Which of P, Q, G, T1 and T2 are needed: 8 electrons in 7 orbitals of carbonyl ylide with its C3–H7 bond stretched to 1.45 Å

Carbonyl ylide (C₂H₄O, SMILES C=[O+][CH2-], with its heavy atoms numbered from the left), with its C3–H7 bond stretched from 1.07 to 1.45 Å. Bond lengths in Å: C1–O 1.28; O–C3 1.29. We keep 8 electrons in 7 atom-centred combinations of RHF/6-31G orbitals, and freeze the other 16. They are 1 = sp(O→C3), 2 = sp(C3→O), 3 = sp(C3→H7), 4 = s(H7), 5 = p(C1), 6 = p(O), 7 = p(C3).

H = Σ h_pq E_pq + ½ Σ (pq|rs)(E_pq E_rs − δ_qr E_ps), where E_pq = a_p†a_q + b_p†b_q, and a and b annihilate up and down electrons. Our bounds are for this finite model, defined by these rounded integrals, with h_pq = h_qp, (pq|rs) = (qp|rs) = (rs|pq) and all others zero. Repulsion integrals under 3 were replaced by their mean field. All energies are in millihartree.
h11 = −4385, h22 = −3506, h33 = −3255, h44 = −2278, h55 = −2228, h66 = −3785, h77 = −3075, h12 = −645, h13 = 23, h14 = −14, h23 = −168, h24 = −48, h34 = −181, h56 = −93, h57 = −44, h67 = −110
(11|11) = 1120, (11|22) = 577, (11|33) = 405, (11|44) = 245, (11|55) = 325, (11|66) = 838, (11|77) = 411, (22|22) = 769, (22|33) = 610, (22|44) = 311, (22|55) = 241, (22|66) = 448, (22|77) = 588, (33|33) = 748, (33|44) = 412, (33|55) = 199, (33|66) = 336, (33|77) = 574, (44|44) = 732, (44|55) = 144, (44|66) = 221, (44|77) = 316, (55|55) = 587, (55|66) = 348, (55|77) = 211, (66|66) = 850, (66|77) = 348, (77|77) = 591
(12|12) = 17, (13|13) = 5, (16|16) = 95, (23|23) = 59, (24|24) = 3, (26|26) = 6, (27|27) = 60, (34|34) = 10, (37|37) = 63, (47|47) = 3, (56|56) = 4, (67|67) = 4
(11|12) = 8, (11|13) = −44, (11|14) = −5, (11|23) = 30, (11|24) = 11, (11|34) = −14, (11|56) = −23, (11|57) = 9, (11|67) = −9, (22|12) = 33, (22|23) = 22, (22|24) = 13, (22|34) = −24, (22|56) = −6, (22|57) = 12, (22|67) = 4, (33|13) = 16, (33|23) = 23, (33|34) = −9, (33|56) = −4, (33|57) = 9, (33|67) = −6, (44|12) = −3, (44|13) = 8, (44|23) = 10, (44|24) = −15, (55|13) = −10, (55|14) = −3, (55|24) = 5, (55|34) = −4, (55|57) = 10, (55|67) = −3, (66|12) = −6, (66|13) = −32, (66|14) = −4, (66|23) = 24, (66|24) = 9, (66|34) = −9, (66|56) = −16, (66|57) = 8, (66|67) = −16, (77|12) = 9, (77|13) = 7, (77|23) = 8, (77|24) = 7, (77|34) = −14, (77|56) = −3, (77|57) = 9
(12|23) = 6, (12|67) = 6, (13|23) = −6, (15|16) = −8, (16|17) = 3, (16|26) = 7, (16|27) = 20, (16|36) = −5, (16|37) = 8, (17|27) = 3, (17|37) = 3, (23|24) = −5, (23|67) = 3, (26|27) = 10, (26|37) = 5, (27|37) = 28, (27|47) = 3, (36|37) = −3, (37|47) = 3

We want the energy E of the lowest singlet to within 1. In which order should the standard conditions be added, and which make others redundant? The variational 2-RDM (two-electron reduced density matrix) lower bound, or bootstrap, is a semidefinite program. Its unknowns are the one- and two-body moments (expectation values), and it minimizes ⟨H⟩ under conditions that the true state meets. The moments that it finds, the minimizer, need not be those of any state. They can be taken real, and averaged over spin rotations and the changes of orbitals' signs that leave H unchanged. They obey the sum rules ⟨N⟩ = 8, ⟨E_pq N⟩ = 8⟨E_pq⟩ and ⟨S²⟩ = 0, with ⟨b_p†a_q S₊⟩ = 0 since S₊ = Σ a_p†b_p annihilates a singlet. The usual conditions are ⟨O†O⟩ ≥ 0 for every O that removes two electrons (the P condition), adds two (Q) or moves one (G), and each splits into a singlet and a triplet block by the spin of O. We start with G alone. We leave aside doublet T2, which is by far the largest block. At each step we try several further conditions, and keep the cheapest that meets the target, or else the cheapest that gains at least nine tenths as much as the best.

For orbital 1, say, α1 = a1†a1, β1 = b1†b1, α1′ = 1 − α1, n1 = E11, q1 = n1 − 1, S1 is its spin, and s1 projects on single occupation. A configuration lists the number of electrons in each orbital. The upper bound comes from a trial state, here the lowest singlet eigenvector, at −16689.774. Its main configurations, with their weights rounded down, are 1111121 17.7%, 2011121 11.1%, 2011112 6.4%, 1111211 6.1%, 1111112 5.6%, 1120121 5.4%. Numbers are computed in floating point unless they are called proved. Proved bounds are rounded outwards. Unproved energies and gains can be off by 1 in their last digit, as we round them so that they add up. Working uses the printed numbers, an expectation value given without working uses the unrounded moments, and a 0 may be a small number rounded.

Step 1. G alone gives −16728.246, which leaves a gap of 38.472. We show a few of the moments, rounded, in units of 10⁻³. We mostly pick ones that differ a lot from the trial state's, or that a test below depends on.
moment | meaning | trial state | minimizer
s4 | s(H7) singly occupied | 647 | 675
s6 | p(O) singly occupied | 391 | 516
S6·S7 | spin correlation of p(O) and p(C3) | −144 | −201
E32² | a pair from sp(C3→O) to sp(C3→H7) | −5 | −101
E61² | a pair from sp(O→C3) to p(O) | −8 | −45
E73² | a pair from sp(C3→H7) to p(C3) | −6 | −156
E74² | a pair from s(H7) to p(C3) | −6 | −157
Against the trial state, the minimizer changes the terms of H that move no electrons by −47.70. Among the others, it saves most on moving a pair from sp(C3→H7) to p(C3) (−9.48), then a pair from sp(C3→O) to sp(C3→H7) (−5.67), then a pair from sp(C3→O) to p(C3) (−4.55).

To find the numbered tests, we scan thousands of simple inequalities at the minimizer, and pick a few that it breaks, favouring short ones with a large estimated gain.

(1) This tests the amplitude for moving two electrons from p(O) to p(C1) and p(C3) with the Q operators u = a6†b6†, v = a1†b1† and w = a5†b7†.
⟨u†u⟩ = ⟨α6′β6′⟩ = ⟨1 − α6 − β6 + α6β6⟩ = 1000 − 750 − 750 + 492 = −8, which is already impossible
⟨v†v⟩ = ⟨α1′β1′⟩ = ⟨1 − α1 − β1 + α1β1⟩ = 1000 − 657 − 657 + 392 = 78
⟨w†w⟩ = ⟨α5′β7′⟩ = ⟨1 − α5 − β7 + α5β7⟩ = 1000 − 620 − 612 + 480 = 248
⟨u†v⟩ = ⟨a6†b6†b1a1⟩ = −22
⟨u†w⟩ = ⟨a5†b7†b6a6⟩ = 81
⟨v†w⟩ = ⟨a5†b7†b1a1⟩ = 6
For O = 4u + v − w, ⟨O†O⟩ = 16(−8) + 78 + 248 + 8(−22) − 8(81) − 2(6) = −638, which is impossible. The trial state gives 141.

(2) This tests the amplitude for moving an electron from sp(C3→H7) to s(H7) with the P operators u = a4b4, v = a3b4 and w = a7b7.
⟨u†u⟩ = ⟨α4β4⟩ = 135
⟨v†v⟩ = ⟨α3β4⟩ = 342
⟨w†w⟩ = ⟨α7β7⟩ = 236
⟨u†v⟩ = ⟨a4†a3β4⟩ = 208
⟨u†w⟩ = ⟨a7†b7†b4a4⟩ = −78
⟨v†w⟩ = ⟨a7†b7†b4a3⟩ = 28
For O = 3u − 2v + w, ⟨O†O⟩ = 9(135) + 4(342) + 236 − 12(208) + 6(−78) − 4(28) = −257, which is impossible. The trial state gives 250.

Erdahl's T1 condition is ⟨O†O + OO†⟩ ≥ 0 for any sum O of products of three annihilators. The three-body terms cancel. T2 is like T1, but for products of a creator followed by two annihilators. Doublet or quartet limits O to that spin.
A condition's cost is its number of Lagrange multipliers: one for an equation or inequality, and r(r + 1)/2 for each spin block with r rows, which makes 3724 for P, Q and G. Its least eigenvalue is that of its matrix at the current minimizer, in the moments' units, with a row for each distinct product of operators. Its gain is the rise in the bound when we add it and solve again.
condition | cost | least eigenvalue | gain
singlet P | 406 | −111 | 7.471
triplet P | 231 | −2.0 | 0.013
singlet Q | 406 | −135 | 22.369
triplet Q | 231 | −13 | 6.807
doublet T1 | 6328 | −120 | 30.221
quartet T1 | 630 | −14 | 5.918
quartet T2 | 10878 | −74 | 29.786
We keep doublet T1, and the gap falls to 8.251.

Step 2. The unit is now 10⁻⁴.
moment | meaning | trial state | minimizer
s6 | p(O) singly occupied | 3909 | 4140
S1·S2 | spin correlation of sp(O→C3) and sp(C3→O) | −3771 | −3853
S4·S7 | spin correlation of s(H7) and p(C3) | −411 | −500
S5·S6 | spin correlation of p(C1) and p(O) | −1478 | −1613
E61² | a pair from sp(O→C3) to p(O) | −84 | −193

(3) This tests the amplitude for moving an electron from p(C1) to p(O) with the T2 operators u = a6†a1a2, v = a5†a1a2 and w = b2†a1b6, writing (u,v) for ⟨u†v + vu†⟩.
(u,u) = ⟨α1α2α6′ + α1′α2′α6⟩ = ⟨α6 + α1α2 − α1α6 − α2α6⟩ = 7683 + 54 − 4916 − 2819 = 2
(v,v) = ⟨α1α2α5′ + α1′α2′α5⟩ = ⟨α5 + α1α2 − α1α5 − α2α5⟩ = 6170 + 54 − 4070 − 2150 = 4
(w,w) = ⟨α1β2′β6 + α1′β2β6′⟩ = ⟨β2 − α1β2 + α1β6 − β2β6⟩ = 3539 − 2623 + 4839 − 2819 = 2936
(u,v) = ⟨a6†a5 − a6†a5α1 − a6†a5α2⟩ = 2670 − 1794 − 895 = −19
(u,w) = ⟨a6†b6†b2a2⟩ = −118
(v,w) = ⟨a5†b6†b2a2⟩ = 1
For O = 20u + 17v + w, (O,O) = 400(2) + 289(4) + 2936 + 680(−19) + 40(−118) + 34(1) = −12714, which is impossible. The trial state gives 9083.

(4) This tests the amplitude for moving an electron from p(C1) to p(O) with the Q operators u = a5†b5†, v = a5†b6† and w = a6†b6†.
⟨u†u⟩ = ⟨α5′β5′⟩ = ⟨1 − α5 − β5 + α5β5⟩ = 10000 − 6170 − 6170 + 2618 = 278
⟨v†v⟩ = ⟨α5′β6′⟩ = ⟨1 − α5 − β6 + α5β6⟩ = 10000 − 6170 − 7683 + 4915 = 1062
⟨w†w⟩ = ⟨α6′β6′⟩ = ⟨1 − α6 − β6 + α6β6⟩ = 10000 − 7683 − 7683 + 5612 = 246
⟨u†v⟩ = ⟨−b6†b5 + b6†b5α5⟩ = −2670 + 2083 = −587
⟨u†w⟩ = ⟨a6†b6†b5a5⟩ = 286
⟨v†w⟩ = ⟨−a6†a5 + a6†a5β6⟩ = −2670 + 2111 = −559
For O = u + v + w, ⟨O†O⟩ = 278 + 1062 + 246 + 2(−587) + 2(286) + 2(−559) = −134, which is impossible. The trial state gives 20.1.

condition | cost | least eigenvalue | gain
singlet P | 406 | −9.8 | 0.041
triplet P | 231 | 30 | 0.000
singlet Q | 406 | −83 | 4.074
triplet Q | 231 | −29 | 1.892
quartet T1 | 630 | −22 | 0.470
quartet T2 | 10878 | −34 | 2.566
The last addition has cut the gain of singlet P from 7.471 to 0.041. We keep singlet Q, and the gap falls to 4.177.

Step 3.
moment | meaning | trial state | minimizer
q2 | excess electrons in sp(C3→O) | −3006 | −2971
S2·S7 | spin correlation of sp(C3→O) and p(C3) | 132 | 163
S4·S7 | spin correlation of s(H7) and p(C3) | −411 | −464
S5·S6 | spin correlation of p(C1) and p(O) | −1478 | −1524
E32 | an electron from sp(C3→O) to sp(C3→H7) | 257 | 273

(5) This tests the amplitude for moving an electron from sp(C3→O) to sp(C3→H7) with the Q operators u = b1†b2†, v = b5†b6† and w = b1†b3†.
⟨u†u⟩ = ⟨β1′β2′⟩ = ⟨1 − β1 − β2 + β1β2⟩ = 10000 − 6515 − 3515 + 29 = −1, which is already impossible
⟨v†v⟩ = ⟨β5′β6′⟩ = ⟨1 − β5 − β6 + β5β6⟩ = 10000 − 6162 − 7715 + 3871 = −6, which is already impossible
⟨w†w⟩ = ⟨β1′β3′⟩ = ⟨1 − β1 − β3 + β1β3⟩ = 10000 − 6515 − 5346 + 3485 = 1624
⟨u†v⟩ = ⟨b5†b6†b2b1⟩ = 2
⟨u†w⟩ = ⟨−b3†b2 + b3†b2β1⟩ = −137 + 34 = −103
⟨v†w⟩ = ⟨b5†b6†b3b1⟩ = 1
For O = 13u − 10v + w, ⟨O†O⟩ = 169(−1) + 100(−6) + 1624 − 260(2) + 26(−103) − 20(1) = −2363, which is impossible. The trial state gives 666.

(6) An odd number of electrons in sp(C3→H7), s(H7) and p(C3) leaves a net spin. With Y = q3 + q4 + q7 and T = S3 + S4 + S7, Y + 2Tz is odd, so its square is at least 1, and averaging over rotations gives 3Y² + 4T² ≥ 3.
⟨Y²⟩ = ⟨3 − s3 − s4 − s7 + 2 q3q4 + 2 q3q7 + 2 q4q7⟩ = 30000 − 6465 − 6491 − 6991 + 2(−3497) + 2(−109) + 2(72) = 2985
⟨T²⟩ = ⟨¾ s3 + ¾ s4 + ¾ s7 + 2 S3·S4 + 2 S3·S7 + 2 S4·S7⟩ = ¾(6465) + ¾(6491) + ¾(6991) + 2(−4800) + 2(398) + 2(−464) ≈ 5228
⟨3Y² + 4T² − 3⟩ = 3(2985) + 4(5228) − 30000 = −133, which is impossible. The trial state gives 146.

condition | cost | least eigenvalue | gain
singlet P | 406 | −2.6 | 0.006
triplet P | 231 | 17 | 0.000
triplet Q | 231 | −13 | 0.862
quartet T1 | 630 | −13 | 0.485
quartet T2 | 10878 | −33 | 1.886
We keep quartet T2, and the gap falls to 2.291.

Step 4. The unit is now 10⁻⁵.
moment | meaning | trial state | minimizer
S1·S4 | spin correlation of sp(O→C3) and s(H7) | 652 | 904
S2·S4 | spin correlation of sp(C3→O) and s(H7) | −783 | −1048
S4·S7 | spin correlation of s(H7) and p(C3) | −4109 | −4474
E32 | an electron from sp(C3→O) to sp(C3→H7) | 2566 | 2743
E75 | an electron from p(C1) to p(C3) | −56904 | −56510
Against the trial state, the minimizer changes the terms of H that move no electrons by −4.78. Among the others, it saves most on moving an electron from sp(C3→O) to sp(C3→H7) (−0.82).

(7) This tests the amplitude for moving an electron from sp(C3→O) to sp(C3→H7) with the T1 operators u = a3a4a7, v = a3a4a5 and w = a2a4a7.
(u,u) = ⟨α3α4α7 + α3′α4′α7′⟩ = ⟨1 − α3 − α4 − α7 + α3α4 + α3α7 + α4α7⟩ = 9
(v,v) = ⟨α3α4α5 + α3′α4′α5′⟩ = ⟨1 − α3 − α4 − α5 + α3α4 + α3α5 + α4α5⟩ = 118
(w,w) = ⟨α2α4α7 + α2′α4′α7′⟩ = ⟨1 − α2 − α4 − α7 + α2α4 + α2α7 + α4α7⟩ = 21851
(u,v) = ⟨−a7†a5 + a7†a5α3 + a7†a5α4⟩ = 27
(u,w) = ⟨−a3†a2 + a3†a2α4 + a3†a2α7⟩ = 931
(v,w) = ⟨a2†a7†a5a3⟩ = −418
For O = 20u − 6v − w, (O,O) = 400(9) + 36(118) + 21851 − 240(27) − 40(931) + 12(−418) = −19037, which is impossible. The trial state gives 13728.

(8) This tests the amplitude for moving an electron from p(C1) to p(C3) with the Q operators u = b5†b6† and v = b6†b7†.
⟨u†u⟩ = ⟨β5′β6′⟩ = ⟨1 − β5 − β6 + β5β6⟩ = 100000 − 61716 − 77242 + 38941 = −17, which is already impossible
⟨v†v⟩ = ⟨β6′β7′⟩ = ⟨1 − β6 − β7 + β6β7⟩ = 100000 − 77242 − 60876 + 38241 = 123
⟨u†v⟩ = ⟨b7†b5 − b7†b5β6⟩ = −28255 − (−28285) = 30
For O = 5u − v, ⟨O†O⟩ = 25(−17) + 123 − 10(30) = −602, which is impossible. The trial state gives 448.

condition | cost | least eigenvalue | gain
singlet P | 406 | −61 | 0.048
triplet P | 231 | 101 | 0.000
triplet Q | 231 | −34 | 0.111
quartet T1 | 630 | −64 | 0.122
The last addition has raised the gain of singlet P from 0.006 to 0.048. We keep triplet Q, and the gap falls to 2.180.

Step 5.
moment | meaning | trial state | minimizer
q3q7 | excess electrons in sp(C3→H7) times excess electrons in p(C3) | −542 | −643
S1·S3 | spin correlation of sp(O→C3) and sp(C3→H7) | −763 | −1043
S1·S4 | spin correlation of sp(O→C3) and s(H7) | 652 | 932
S4·S7 | spin correlation of s(H7) and p(C3) | −4109 | −4482
E32 | an electron from sp(C3→O) to sp(C3→H7) | 2566 | 2689

(9) This tests the amplitude for moving an electron from sp(C3→O) to sp(C3→H7) with the T1 operators u = a3a4a7 and v = a2a4a7.
(u,u) = ⟨α3α4α7 + α3′α4′α7′⟩ = ⟨1 − α3 − α4 − α7 + α3α4 + α3α7 + α4α7⟩ = 17
(v,v) = ⟨α2α4α7 + α2′α4′α7′⟩ = ⟨1 − α2 − α4 − α7 + α2α4 + α2α7 + α4α7⟩ = 21845
(u,v) = ⟨−a3†a2 + a3†a2α4 + a3†a2α7⟩ = 950
For O = 20u − v, (O,O) = 400(17) + 21845 − 40(950) = −9355, which is impossible. The trial state gives 16138.

condition | cost | least eigenvalue | gain
singlet P | 406 | −60 | 0.044
triplet P | 231 | 84 | 0.000
quartet T1 | 630 | −51 | 0.077
We keep quartet T1, and the gap falls to 2.103.

We stop here, at our limit of five steps.

The bound falls short of the target.

T2′ extends T2 by letting each of its two squares add its own single annihilators, on any of the same orbitals, to O.
We are left with singlet G, triplet G, doublet T1, singlet Q, quartet T2, triplet Q and quartet T1, which cost 20923 and leave 2.103. For comparison, P, Q and G leave 9.085, and all nine blocks leave 2.056. Adding all of T2′ to those, at a cost of 74781, would leave 0.289.

For the conditions that we kept, the Lagrange multipliers write H as a constant plus terms with nonnegative expectation values (a sum-of-squares certificate, too long to print). Rounding them and the trial state, checking in exact arithmetic and rounding the result outwards proves −16691.878 ≤ E ≤ −16689.774.
Evaluating the certificate in the trial state shows where the remaining gap is, rounded so as to add up: 0.551 in singlet G, 0.125 in triplet G, 0.529 in doublet T1, 0.155 in singlet Q, 0.632 in quartet T2, 0.064 in triplet Q and 0.047 in quartet T1.